Do 2sσ and 3dσ cross in FB¹³⁺?

An electron in ℝ³ has H = −½Δ − 9/r_A − 5/r_B in atomic units, with A and B fixed R apart. In ξ = (r_A+r_B)/R and η = (r_B−r_A)/R, the level 2sσ has axial angular momentum m = 0, one node in ξ and no node in η, and 3dσ has m = 0, no node in ξ and 2 nodes in η (the names are those of the united atom). Are their energies E(R) ever equal?

Bounds are rounded outwards (lower ones down, upper ones up). The column "apart by at least" and the percentage come from the printed bounds.

2sσ starts from charge 14's 2s as −49/2 + 735R². At large R, 2sσ becomes A's n = 2 parabolic state with n₁ = 1, n₂ = 0, at −81/8. There it is about −81/8 − 5/R + 5/(3R²).
3dσ starts from charge 14's 3d as −98/9 − (56/9)R². 1sσ, 2pσ and 3dσ never cross, so at large R they end at −81/2 (n = 1 on A), −25/2 (n = 1 on B) and −81/8 (n = 2 on A), 3dσ with parabolic numbers n₁ = 0, n₂ = 1. There it is about −81/8 − 5/R − 5/(3R²).
These series put 2sσ lower at small R and 3dσ lower at large R.

With E = −2p²/R², 2r_Ar_B(H−E) is the sum of X = −∂(ξ²−1)∂ + p²(ξ²−1) − 14Rξ on ξ > 1 and Y = −∂(1−η²)∂ + p²(1−η²) − 4Rη on |η| < 1. 2sσ pairs X's second eigenvalue α with Y's lowest β, and 3dσ the lowest with the third. As α + β grows with p and vanishes at the level, a level is above a trial energy exactly when its α + β > 0 there. On Laguerre and Legendre series, X and Y are diagonal plus a sum of squares. Dropping the squares beyond a cut gives exact floors under α and β, and zeroing the coefficients beyond it gives ceilings.
At R = 0.6 and p = 1.65, 2sσ has α ≤ −0.85 and β ≤ 0.62, so α + β ≤ −0.23; 3dσ has α ≥ −7.1 and β ≥ 7.4, so α + β ≥ 0.3. So 2sσ < −2(1.65/0.6)² < 3dσ.
At R = 1 and p = 2.7, 2sσ has α ≥ −0.5 and β ≥ 1.1, so α + β ≥ 0.6; 3dσ has α ≤ −10.4 and β ≤ 10.0, so α + β ≤ −0.4. So 3dσ < −2(2.7/1)² < 2sσ.
Hence they cross between 0.6 and 1. At 1, cuts at N Laguerre and L Legendre terms give:
N | L | 3dσ | 2sσ | apart by at least | time
3 | 4 | [−19.2, −14.8] | [−14.4, −13.8] | 0.4 | 10 ms
3 | 6 | [−15.67, −15.50] | [−13.88, −13.86] | 1.62 | 10 ms

Bisecting [0.6, 1], with cuts that enclose each level to 1/30 of their difference before rounding:
R | 2sσ | 3dσ | lower | N, L (each the larger of the two levels')
0.8 | [−14.56, −14.53] | [−15.30, −15.27] | 3dσ | 3, 7
0.7 | [−14.98, −14.97] | [−14.81, −14.80] | 2sσ | 3, 7
0.75 | [−14.75, −14.74] | [−15.08, −15.07] | 3dσ | 3, 7
0.72 | [−14.879, −14.877] | [−14.924, −14.922] | 3dσ | 4, 7
0.71 | [−14.925, −14.924] | [−14.867, −14.866] | 2sσ | 4, 7
0.715 | [−14.9010, −14.9008] | [−14.8949, −14.8947] | 2sσ | 4, 8
0.718 | [−14.888, −14.886] | [−14.913, −14.911] | 3dσ | 4, 7
0.716 | [−14.8963, −14.8961] | [−14.9006, −14.9004] | 3dσ | 4, 8
A crossing lies in [0.715, 0.716], a range of 0.14%. The product RE falls as R grows, by the virial theorem, so the energy there is between 0.716×(−14.897)/0.715 ≥ −14.918 and 0.715×(−14.9)/0.716 ≤ −14.879, using long cuts for 2sσ's floor at 0.716 and its ceiling at 0.715.

There, uncertified, 2sσ has kinetic energy 11.6, ⟨ξ⟩ = 1.74 and ⟨η⟩ = 0.71 in its eigenfunctions of X and Y, and 3dσ has 18.9, 1.39 and −0.06, so the slopes differ by 7.3/0.715 ≈ 10. Both have m = 0, yet the non-crossing rule fails, because α is a further conserved quantity: about −0.763 for 2sσ and −8.03 for 3dσ.

Since RE falls, on a stretch [x, y] the difference 2sσ − 3dσ is at least (y × 2sσ's floor at y − x × 3dσ's ceiling at x)/y:
on [1.86, 2], (1.86×13.41 − 2×12.27)/2 ≥ 0.201;
on [1.7, 1.86], (1.7×13.7 − 1.86×12.4)/1.86 ≥ 0.121;
on [1.53, 1.7], (1.53×14.2 − 1.7×12.6)/1.7 ≥ 0.180;
on [1.36, 1.53], (1.36×14.7 − 1.53×12.8)/1.53 ≥ 0.266;
on [1.2, 1.36], (1.2×15.1 − 1.36×13.1)/1.36 ≥ 0.223;
on [1.06, 1.2], (1.06×15.4 − 1.2×13.4)/1.2 ≥ 0.203;
on [1, 1.06], (1×15.5 − 1.06×13.8)/1.06 ≥ 0.822.
That excludes a crossing from 1 to 2.